Blume–Capel model on the hexagonal lattice of chains, with J₁, J₂, J₃ and D

The infinite hexagonal lattice of chains consists of the integer points (x, y, z), with metric R² = 3x² + 3xy + 3y² + 2z². Each site has a spin S = 0 or ±1, and H = Σ J SᵢSⱼ + Σ D Sᵢ², counting each pair once, with couplings labelled by symmetry class.

class | R² | example | pairs per site
1 | 2 | (0,0,0) to (0,0,1) | 1
2 | 3 | (0,0,0) to (1,0,0) | 3
3 | 5 | (0,0,0) to (1,0,1) | 6

Bound the ground-state energy per site, E₀, for (J₁, J₂, J₃, D) = (3, 1, −1, 6), (5, −1, −1, 4), (5, 4, 1, 9) and (5, 4, 2, 2).

With spatial averages Q = ⟨S²⟩ and C = ⟨SᵢSⱼ⟩, the energy per site is E = J₁C₁ + 3J₂C₂ + 6J₃C₃ + DQ. An inequality that holds in every state of a small cluster can be averaged over all the cluster's symmetry images. That makes it a linear constraint on these moments in any configuration, periodic or not. Below, a, b, c, … are the values on a cluster's sites, in order, and brackets give the classes of their pairs. Each step adds a constraint that the last optimum violates, and minimizes E again. The steps were picked from a wider search, with the final certificate known.

For (3, 1, −1, 6), E = 6Q + 3C₁ + 3C₂ − 6C₃. Term by term, E ≥ −12 at the moments (Q, C₁, C₂, C₃) = (0, −1, −1, 1).
On the pair a (0,0,0), b (1,0,1) [in class 3], the integer N = a−b has ⟨N⟩ = 0 and ⟨N²⟩ = 2Q − 2C₃, so N(N−1) ≥ 0 gives L₁ = Q − C₃ ≥ 0. It was −1 at the last optimum; now linear programming gives E ≥ −6 at (0, −1, −1, 0).
On (0,0,0), (0,0,1) [in class 1], a² + b² + 2ab ≥ 0 in all 3² states, so L₂ = Q + C₁ ≥ 0. It was −1, but (1, −1, −1, 1) still reaches −6.
On the triangle a (0,0,0), b (0,1,0), c (1,0,1) [ab in class 2; ac, bc in 3], (a+b−2c)(a+b−2c−1) ≥ 0 gives L₃ = 3Q + C₂ − 4C₃ ≥ 0. It was −2; now E ≥ −3 at (1, −1, −1, 1/2).
On the sites of L₃, a² + b² + 2c² + 2ab − 3ac − 3bc ≥ 0 in all 3³ states, so L₄ = 2Q + C₂ − 3C₃ ≥ 0. It was −1/2; now E ≥ −2 at (1, −1, −1, 1/3).
On (0,0,0), (1,0,0), (0,1,0) [all pairs in class 2], a² + b² + c² + 2ab + 2ac + 2bc ≥ 0 in all 3³ states, so L₅ = Q + 2C₂ ≥ 0. It was −1; now E ≥ −3/2 at (1, −1, −1/2, 1/2).
On the sites of L₃, ab − ac − bc ≥ −1 in all 3³ states, so L₆ = 1 + C₂ − 2C₃ ≥ 0. It was −1/2; now E ≥ −1 at (2/3, −2/3, −1/3, 1/3).
The certificate is E + 1 = 3L₂ + (4/3)L₄ + (1/3)L₅ + L₆, in which no term is negative. From above, a search of periodic cells suggests S = −1 where 2x − 2y + 3z ≡ 0, 1 mod 6; S = +1 for 3, 4; otherwise S = 0 (6-site cell). Per cell SᵢSⱼ sums to −4 over 6, −6 over 18 and 12 over 36 pairs, which matches the optimum, so E₀ = −1.
Relative to the ordering energy (a uniformly random configuration’s energy minus this one’s), 4 + 1 = 5, the gap went 220%, 100%, 100%, 40%, 20%, 10%, 0, and dropping one constraint reopens it to 40% (L₂), 5.7% (L₄), 10% (L₅) or 10% (L₆). For general couplings the multipliers are J₁ on L₂, (4D − 4J₁ − 6J₂ − 6J₃)/9 on L₄, (12J₂ + 12J₃ + D − J₁)/9 on L₅ and (2J₁ + 3J₂ − 6J₃ − 2D)/3 on L₆. Varying D alone, the proof holds for 3 ≤ D ≤ 15/2. Below 3 the structure is beaten by S = −1 where y + z ≡ 0 mod 2; otherwise S = +1 (2-site cell), with moments (1, −1, −1/3, 1/3). Above 15/2 it is beaten by S = 0 everywhere, with moments (0, 0, 0, 0).

For (5, −1, −1, 4), E = 4Q + 5C₁ − 3C₂ − 6C₃. With L₁ to L₆, E ≥ −10 at (1, −1, 1, 1).
On (0,0,0), (1,0,0), (0,0,1) [ac in 1; ab in 2; bc in 3], (a−3b+2c)(a−3b+2c−1) ≥ 0 gives L₇ = 7Q + 2C₁ − 3C₂ − 6C₃ ≥ 0. It was −4; now E ≥ −6 at (1, −1, 1, 1/3).
On the sites of L₇, a² + c² − ab + 2ac − bc ≥ 0 in all 3³ states, so L₈ = 2Q + 2C₁ − C₂ − C₃ ≥ 0. It was −4/3; now E ≥ −4 at (1, −1/3, 5/9, 7/9).
On the sites of L₇, −ab + ac − bc ≥ −1 in all 3³ states, so L₉ = 1 + C₁ − C₂ − C₃ ≥ 0. It was −2/3; now E ≥ −5/2 at (11/18, −2/9, 5/18, 1/2).
On the rectangle a (0,0,0), b (1,0,0), c (0,0,1), d (1,0,1) [ac, bd in 1; ab, cd in 2; ad, bc in 3], N = a−b+c−d has ⟨N⟩ = 0 and ⟨N²⟩ = 4Q + 4C₁ − 4C₂ − 4C₃, so N(N−1) ≥ 0 gives L₁₀ = Q + C₁ − C₂ − C₃ ≥ 0. It was −7/18; now E ≥ −2 at (1, −1, −1/3, 1/3).
The certificate is E + 2 = L₆ + 4L₁₀ + (1 + C₁). Take S = −1 where y + z ≡ 0 mod 2; otherwise S = +1 (2-site cell). Per cell SᵢSⱼ sums to −2 over 2, −2 over 6 and 4 over 12 pairs, which matches the optimum, so E₀ = −2.
Relative to the ordering energy, 8/3 + 2 = 14/3, the gap went 171%, 86%, 43%, 11%, 0, and dropping one constraint reopens it to 11% (L₆) or 11% (L₁₀). The simpler choice of S = 0 everywhere has moments (0, 0, 0, 0), so the certificate's nonzero terms are L₆ = 1 and 1 + C₁ = 1, and it lies 1 + 1 = 2 above the lower bound.

For (5, 4, 1, 9), E = 9Q + 5C₁ + 12C₂ + 6C₃. With L₁ to L₁₀, E ≥ −8 at (1, −1, −1/2, −1).
On the sites of L₅, ab + ac + bc ≥ −1 in all 3³ states, so L₁₁ = 1 + 3C₂ ≥ 0. It was −1/2; now E ≥ −22/3 at (2/3, −2/3, −1/3, −1).
On the sites of L₁, a² + b² + 2ab ≥ 0 in all 3² states, so L₁₂ = Q + C₃ ≥ 0. It was −1/3; now E ≥ −6 at (1, −1, −1/3, −1).
On the sites of L₇, a² + c² + ab + 2ac + bc ≥ 0 in all 3³ states, so L₁₃ = 2Q + 2C₁ + C₂ + C₃ ≥ 0. It was −4/3; now E ≥ −17/6 at (2/3, −1/6, −1/3, −2/3).
On the sites of L₃, a² + b² + 2c² + 2ab + 3ac + 3bc ≥ 0 in all 3³ states, so L₁₄ = 2Q + C₂ + 3C₃ ≥ 0. It was −1; now E ≥ −5/3 at (2/3, −1/3, −1/3, −1/3).
On the rectangle a (0,0,0), b (1,0,0), c (0,0,1), d (1,0,1), add these lines, whose means follow the arrows:
  a² + b² + c² + d² → 4Q
  2(ac + bd) → 4C₁
  2(ab + cd) → 4C₂
  2(ad + bc) → 4C₃
Over 3⁴ states the least sum is 0, so L₁₅ = Q + C₁ + C₂ + C₃ ≥ 0. It was −1/3; now E ≥ 0 at (0, 0, 0, 0).
The certificate is E = (10/3)L₅ + (1/3)L₁₄ + 5L₁₅. Take S = 0 everywhere. Per cell SᵢSⱼ sums to 0 over 1, 0 over 3 and 0 over 6 pairs, which matches the optimum, so E₀ = 0.
Relative to the ordering energy, 6, the gap went 133%, 122%, 100%, 47%, 28%, 0, and dropping one constraint reopens it to 28% (L₅), 5.6% (L₁₄) or 28% (L₁₅). For general couplings the multipliers are (3J₂ + D − J₁ − 6J₃)/3 on L₅, 2D − 3J₂ − 6J₃ on L₁₂, (3J₂ + 12J₃ − J₁ − 2D)/3 on L₁₄ and J₁ on L₁₅. Varying J₃ alone, the proof holds for 11/12 ≤ J₃ ≤ 1.

For (5, 4, 2, 2), E = 2Q + 5C₁ + 12C₂ + 12C₃. With L₁ to L₁₅, E ≥ −83/9 at (1, −1/9, −1/3, −5/9).
On the sites of L₃, ab + ac + bc ≥ −1 in all 3³ states, so L₁₆ = 1 + C₂ + 2C₃ ≥ 0. It was −4/9; now E ≥ −23/3 at (1, −1/3, −1/3, −1/3).
On a (0,0,0), b (1,0,0), c (0,1,0), d (0,0,1), e (1,0,1), f (0,1,1), add:
  a² + b² + c² + d² + e² + f² → 6Q
  2(ad + be + cf) → 6C₁
  2(ab + ac + bc + de + df + ef) → 12C₂
  2(ae + af + bd + bf + cd + ce) → 12C₃
Over 3⁶ states the least sum is 0, so L₁₇ = Q + C₁ + 2C₂ + 2C₃ ≥ 0. It was −2/3; now E ≥ −13/3 at (1, 1/3, −1/3, −1/3).
The certificate is E + 13/3 = (1/3)L₁₁ + L₁₆ + 5L₁₇ + 3(1 − Q). Take S = −1 where 2x − 2y + 3z ≡ 0, 1, 4 mod 6; otherwise S = +1 (6-site cell). Per cell SᵢSⱼ sums to 2 over 6, −6 over 18 and −12 over 36 pairs, which matches the optimum, so E₀ = −13/3.
Relative to the ordering energy, 4/3 + 13/3 = 17/3, the gap went 86%, 59%, 0, and dropping one constraint reopens it to 2.9% (L₁₁), 7.8% (L₁₆) or 59% (L₁₇). As C₁ = 1/3 − (1/3)L₁₁ − L₁₆ + L₁₇ + (1 − Q), any configuration within ε of E₀ has 1/3 − ε ≤ C₁ ≤ 1/3 + (1/3)ε.

The searches whose results were kept took 0.7 s.